A one-dimensional cluster A₃B₃ with contact forces

The real line holds three bosons A of mass 2 and three bosons B of mass 1. H = Σpᵢ²/2mᵢ + Σgᵢⱼδ(xᵢ − xⱼ) over 15 pairs (ħ = 1), where g(AA) = −1, g(AB) = −3 and g(BB) = −1. Is A₃B₃ stable, and where is the bottom E of its spectrum?

Decimal bounds, including those on the margin of stability, are rounded outwards (lower ones down, upper ones up). Percentages come from the printed bounds.

A pair of reduced mass μ has the cusp exp(−κ|x|), with κ = −μg: κ(AA) = 1 × 1 = 1, κ(AB) = 3 × 2/3 = 2 and κ(BB) = 1 × 1/2 = 1/2. So A₂ is bound at −½ × 1 × 1 = −1/2, AB is bound at −½ × 2 × 3 = −3 and B₂ is bound at −½ × 1/2 × 1 = −1/4.

Hall–Post: the internal kinetic energy is the sum of the pairs' relative ones with weights (mᵢ + mⱼ)/9, and each weight divides that pair's energy. That gives E ≥ −3 × (1/2)/(4/9) − 9 × 3/(1/3) − 3 × (1/4)/(2/9) = −351/4 = −87.7500.

Barta: E is at least the least Hψ/ψ of any positive ψ. The product ψ of the 15 cusps cancels every δ, and decays in each gap at the rate a = Σκ of the pairs spanning it. With vᵢ = −∂ᵢ ln ψ/mᵢ, the ten orderings up to reflection have
ordering | a | v | Hψ/ψ = −Σ½mv² | probability, rounded to sum to 1
AAABBB | 8, 14, 18, 13, 7 | −4, −3, −2, 5, 6, 7 | −84 | 0.0568
AABABB | 8, 14, 13, 13, 7 | −4, −3, 1, 0, 6, 7 | −68 | 0.0787
AABBAB | 8, 14, 13, 11, 7 | −4, −3, 1, 2, 2, 7 | −56 | 0.0930
AABBBA | 8, 14, 13, 11, 8 | −4, −3, 1, 2, 3, 4 | −48 | 0.0814
ABAABB | 8, 11, 13, 13, 7 | −4, −3, −1, 0, 6, 7 | −64 | 0.1001
ABABAB | 8, 11, 13, 11, 7 | −4, −3, −1, 2, 2, 7 | −52 | 0.1184
ABABBA | 8, 11, 13, 11, 8 | −4, −3, −1, 2, 3, 4 | −44 | 0.1035
ABBAAB | 8, 11, 13, 11, 7 | −4, −3, −2, 1, 2, 7 | −52 | 0.1184
BAAABB | 7, 11, 13, 13, 7 | −7, −2, −1, 0, 6, 7 | −72 | 0.1144
BAABAB | 7, 11, 13, 11, 7 | −7, −2, −1, 2, 2, 7 | −60 | 0.1353
The least value, in AAABBB, proves E ≥ −84. The probabilities go as 1/Πa, and averaging with their unrounded values gives E ≤ −58.8683.

The v need not be a gradient. Squaring ∂ᵢ + mᵢvᵢ proves E ≥ −max Σ½mv² whenever the separation speeds of two neighbours, before and after their exchange, add up to at least −2g: 2 for AA, 6 for AB and 2 for BB. The optimum rounds to this, with v reversed and negated in mirror images.
ordering | v | Σ½mv²
AAABBB | −3.52, −2.52, −1.52, 4.03, 5.03, 6.03 | 60.00255
AABABB | −3.96, −2.96, 0.38, 0.83, 5.38, 6.38 | 60.0287
AABBAB | −4.17, −3.17, 0.53, 1.53, 2.98, 6.69 | 60.00715
AABBBA | −4.3, −3.3, 0.73, 1.73, 2.73, 5.02 | 60.06975
ABAABB | −4.41, −3.13, −0.47, 0.53, 5.41, 6.41 | 60.02645
ABABAB | −4.67, −3.15, −0.85, 1.72, 2.84, 6.77 | 59.9539
ABABBA | −4.81, −3.05, −1.08, 1.92, 2.92, 4.99 | 59.96025
ABBAAB | −4.81, −2.97, −1.97, 1.46, 2.46, 6.7 | 60.1152
BAAABB | −6.57, −1.85, −0.85, 0.15, 5.34, 6.34 | 60.10555
BAABAB | −6.71, −2.23, −1.23, 1.77, 2.58, 6.74 | 59.9345
In BAAABB, for instance, BA has 4.72 + 1.28 = 6 with ABAABB, AA has 2 × 1 = 2, AB has 5.19 + 0.81 = 6 with BAABAB and BB has 2 × 1 = 2. Hence E ≥ −60.1152.

For an upper bound, let the rate in a gap depend freely on the two groups that it separates: a = 8.7 for A–A₂B₃, 6.7 for B–A₃B₂, 14.2 for A₂–AB₃, 11.6 for AB–A₂B₂, 12.2 for B₂–A₃B, 16.6 for A₃–B₃ and 13.5 for A₂B–AB₂.
ordering | probability, rounded to sum to 1 | v | Σ½mv² | contacts Σga
AAABBB | 0.0693 | −4.35, −2.75, −1.2, 4.4, 5.5, 6.7 | 75.18 | −8.7 − 14.2 − 49.8 − 12.2 − 6.7 = −91.6
AABABB | 0.0853 | −4.35, −2.75, 0.7, 0.65, 5.5, 6.7 | 64.72 | −8.7 − 42.6 − 40.5 − 36.6 − 6.7 = −135.1
AABBAB | 0.0897 | −4.35, −2.75, 0.7, 1.9, 2.45, 6.7 | 56.98 | −8.7 − 42.6 − 13.5 − 34.8 − 20.1 = −119.7
AABBBA | 0.0691 | −4.35, −2.75, 0.7, 1.9, 2.9, 4.35 | 51.66 | −8.7 − 42.6 − 13.5 − 11.6 − 26.1 = −102.5
ABAABB | 0.1044 | −4.35, −2.9, −0.95, 0.65, 5.5, 6.7 | 62.02 | −26.1 − 34.8 − 13.5 − 36.6 − 6.7 = −117.7
ABABAB | 0.1098 | −4.35, −2.9, −0.95, 1.9, 2.45, 6.7 | 54.28 | −26.1 − 34.8 − 40.5 − 34.8 − 20.1 = −156.3
ABABBA | 0.0845 | −4.35, −2.9, −0.95, 1.9, 2.9, 4.35 | 48.96 | −26.1 − 34.8 − 40.5 − 11.6 − 26.1 = −139.1
ABBAAB | 0.1098 | −4.35, −2.9, −1.9, 0.95, 2.45, 6.7 | 54.28 | −26.1 − 11.6 − 40.5 − 11.6 − 20.1 = −109.9
BAAABB | 0.1355 | −6.7, −2.45, −0.95, 0.65, 5.5, 6.7 | 67.34 | −20.1 − 11.6 − 13.5 − 36.6 − 6.7 = −88.5
BAABAB | 0.1426 | −6.7, −2.45, −0.95, 1.9, 2.45, 6.7 | 59.60 | −20.1 − 11.6 − 40.5 − 34.8 − 20.1 = −127.1
The unrounded entries give E ≤ −59.5064, and sums of 3, 8 and 24 such functions, which lack in–out correlation between identical particles, give −59.5791, −59.6157 and −59.6397 (0.82 s).

Against E ≤ −59.6397, relative gaps are 47% for Hall–Post, 41% for Barta and 0.64% for the unrounded v, whose bound is −60.0207 (30 ms). Uncertified, the optimum's multipliers (and the trial state) give probability 0.144 (0.145) to BAABAB, 0.147 (0.136) to BAAABB and 0.101 (0.109) to ABBAAB, the trial state's three likeliest orderings, while ⟨δ⟩ is 3.68 (3.80) for AA, 3.71 (3.68) for AB and 2.90 (2.89) for BB.

The same bound on the fragments gives thresholds of at least −36.0426 for B + A₃B₂, at least −33.2120 for A + A₂B₃, at least −22.3171 for AB + A₂B₂, at least −16.8594 for B₂ + A₃B, at least −15.8122 for A₂B + AB₂, at least −13.9274 for A₂ + AB₃ and −3 for A₃ + B₃. So A₃B₃ is stable, by at least 23.5971, or about 40% of |E|.